Casimir bounds for Ni₄Fe₄ as a pair of butterflies linked at the wing tips

Sites 1, 2, 5, 6 are Ni²⁺ (s = 1); sites 3, 4, 7, 8 are Fe³⁺ (s = 5/2). H = Σ J Sᵢ·Sⱼ over 12 bonds (model values, cm⁻¹):
J = 30 on 1–3, 1–4, 2–3, 2–4, 5–7, 5–8, 6–7, 6–8
J = 10 on 3–7, 4–8
J = 8 on 1–2, 5–6
Bound E₀, the lowest of its 104,976 energies, by splitting H into solvable pieces.

Bounds are rounded outwards (lower ones down, upper ones up). Gaps, the slack and its shares come from the printed numbers.

If H is a sum of pieces, E₀ is at least the sum of their lowest eigenvalues. S(A) sums the spins on the sites A, so S(A)² = Σ s(s+1) + 2Σ Sᵢ·Sⱼ. Two such spins of sizes a and b, coupled to c (written a ⊗ b → c), have S(A)·S(B) = [c(c+1) − a(a+1) − b(b+1)]/2. Images are under the 16 symmetries generated by (5 6), (3 4)(7 8), (1 2) and (1 5)(2 6)(3 7)(4 8).

Minimizing each bond, E₀ ≥ −2×8×1×(1 + 1) − 8×30×1×(5/2 + 1) − 2×10×(5/2)×(5/2 + 1) = −1047. That would need S₁·S(2,3,4) = −2 − 2×3.5 = −9, below its minimum −7.

A star is a site with some of its neighbours. A linear program shares the couplings among stars:
  4 S₁·S(2,3,4) ≥ −4×1×(6 + 1) = −28; likewise S₂·S(1,3,4), S₅·S(6,7,8) and S₆·S(5,7,8)
  5 S₃·S(1,2,7) ≥ −5×(5/2)×(9/2 + 1) = −68.75; likewise S₄·S(1,2,8), S₇·S(3,5,6) and S₈·S(4,5,6)
  21 S₁·S(3,4) ≥ −21×1×(5 + 1) = −126; likewise S₂·S(3,4), S₅·S(7,8) and S₆·S(7,8)
Pairs in several pieces get their full J: 2×4 = 8 on 1–2; 21 + 5 + 4 = 30 on 1–3; 2×5 = 10 on 3–7 (and pairs equivalent by symmetry). So E₀ ≥ −4×28 − 4×68.75 − 4×126 = −891. No weights do better: ⟨Sᵢ·Sⱼ⟩ = −1 on 1–2, 5–6; −3 on 1–3, 1–4, 2–3, 2–4, 5–7, 5–8, 6–7, 6–8; −7.75 on 3–7, 4–8 obeys all such inequalities at this energy. But it makes S(1,2,3)² = 12.75 + 2×(−1 − 2×3) = −1.25, below its minimum 0.75.

Adding triangles:
  5 S₃·S(1,2,7) ≥ −5×(5/2)×(9/2 + 1) = −68.75; likewise S₄·S(1,2,8), S₇·S(3,5,6) and S₈·S(4,5,6)
  21 S₁·S(3,4) ≥ −21×1×(5 + 1) = −126; likewise S₂·S(3,4), S₅·S(7,8) and S₆·S(7,8)
  2 S(1,2,3)² ≥ 2×(1/2)×(3/2) = 1.5; likewise S(1,2,4)², S(5,6,7)² and S(5,6,8)²
Pairs in several pieces get their full J: 2×4 = 8 on 1–2; 21 + 5 + 4 = 30 on 1–3; 2×5 = 10 on 3–7 (and pairs equivalent by symmetry). Subtract the squares' s(s+1) terms, 8×8.75 + 16×2 = 102. So E₀ ≥ −4×68.75 − 4×126 + 4×1.5 − 102 = −875. Bicliques such as S(1,2)·S(3,4) gain nothing.

S(A)², S(B)² and S(A)·S(B) commute, so mixed pieces are solvable too, bonded or not:
  25 S(1,2)·S(3,4) + 4 S(1,2)² is least at 2 ⊗ 5 → 3: 25×(−12) + 4×6 = −276 [2 images]
  5 S₃·S(1,2,7) ≥ −5×(5/2)×(9/2 + 1) = −68.75; likewise S₄·S(1,2,8), S₇·S(3,5,6) and S₈·S(4,5,6)
Pairs in several pieces get their full J: 25 + 5 = 30 on 1–3; 2×5 = 10 on 3–7 (and pairs equivalent by symmetry). Subtract the squares' s(s+1) terms, 16×2 = 32. So E₀ ≥ −2×276 − 4×68.75 − 32 = −859.

Any state's mean energy bounds E₀ from above. A collinear state with 3, 4, 5, 6 down frustrates 1–2, 5–6 and gives −8×75 − 2×62.5 + 2×8 = −709. In a coupled state Sᵢ acts as gᵢS(A) (projection theorem), with g = 1 at first. Joining A to B adds the energy K times the product S(A)·S(B), where K = Σ J gᵢgⱼ over the bonds between them:
  Align S(1,2) to 2: g = 1/2, inner bonds 8×1 = 8.
  Align S(3,4) to 5: g = 1/2.
  Align S(5,6) to 2: g = 1/2, inner bonds 8×1 = 8.
  Align S(7,8) to 5: g = 1/2.
  S(1,2) with S(3,4), 2 ⊗ 5 → 3: product (12 − 6 − 30)/2 = −12, K = 4×30×(1/2)×(1/2) = 30, energy −360; g scales by (6 − 12)/12 = −1/2 and 3/2.
  S(5,6) with S(7,8), 2 ⊗ 5 → 3: product (12 − 6 − 30)/2 = −12, K = 4×30×(1/2)×(1/2) = 30, energy −360; g scales by (6 − 12)/12 = −1/2 and 3/2.
  S(1,2,3,4) with S(5,6,7,8), 3 ⊗ 3 → 0: product (0 − 12 − 12)/2 = −12, K = 2×10×(3/4)×(3/4) = 11.25, energy −135.
So E₀ ≤ 2×8 − 2×360 − 135 = −839, with S = 0.

method | certified E₀ | relative gap to −843.71
12 bonds | ≥ −1047.00 | 24%
+ 32 stars | ≥ −891.00 | 5.6%
+ 4 triangles | ≥ −875.00 | 3.7%
+ 2 bicliques | ≥ −875.00 | 3.7%
6 pieces as above | ≥ −859.00 | 1.8%
SDP, ⟨O†O⟩ ≥ 0 for O linear in the spins (7 moments, <0.1 s) | ≥ −1147.00 | 36%
SDP, O quadratic (67 moments, <0.1 s) | ≥ −844.55 | 0.10%
collinear | ≤ −709.00 | 16%
coupled | ≤ −839.00 | 0.56%
matrix-product state (24 multiplets kept, S = 0, 0.6 s) | ≤ −843.71 | 0

Uncertified ⟨Sᵢ·Sⱼ⟩, averaged over images, in the matrix-product state (coupled state in brackets): 1.00 (1.00) on 1–2, −2.98 (−3.00) on 1–3, −7.17 (−6.75) on 3–7. The last split's slack, −843.71 + 859 = 15.29, divides among its pieces by how far their means in that state (from unrounded correlations) exceed their minima:
piece | mean | minimum | share with images
5 S₃·S(1,2,7) | −65.68 | −68.75 | 80%
25 S(1,2)·S(3,4) + 4 S(1,2)² | −274.5 | −276 | 20%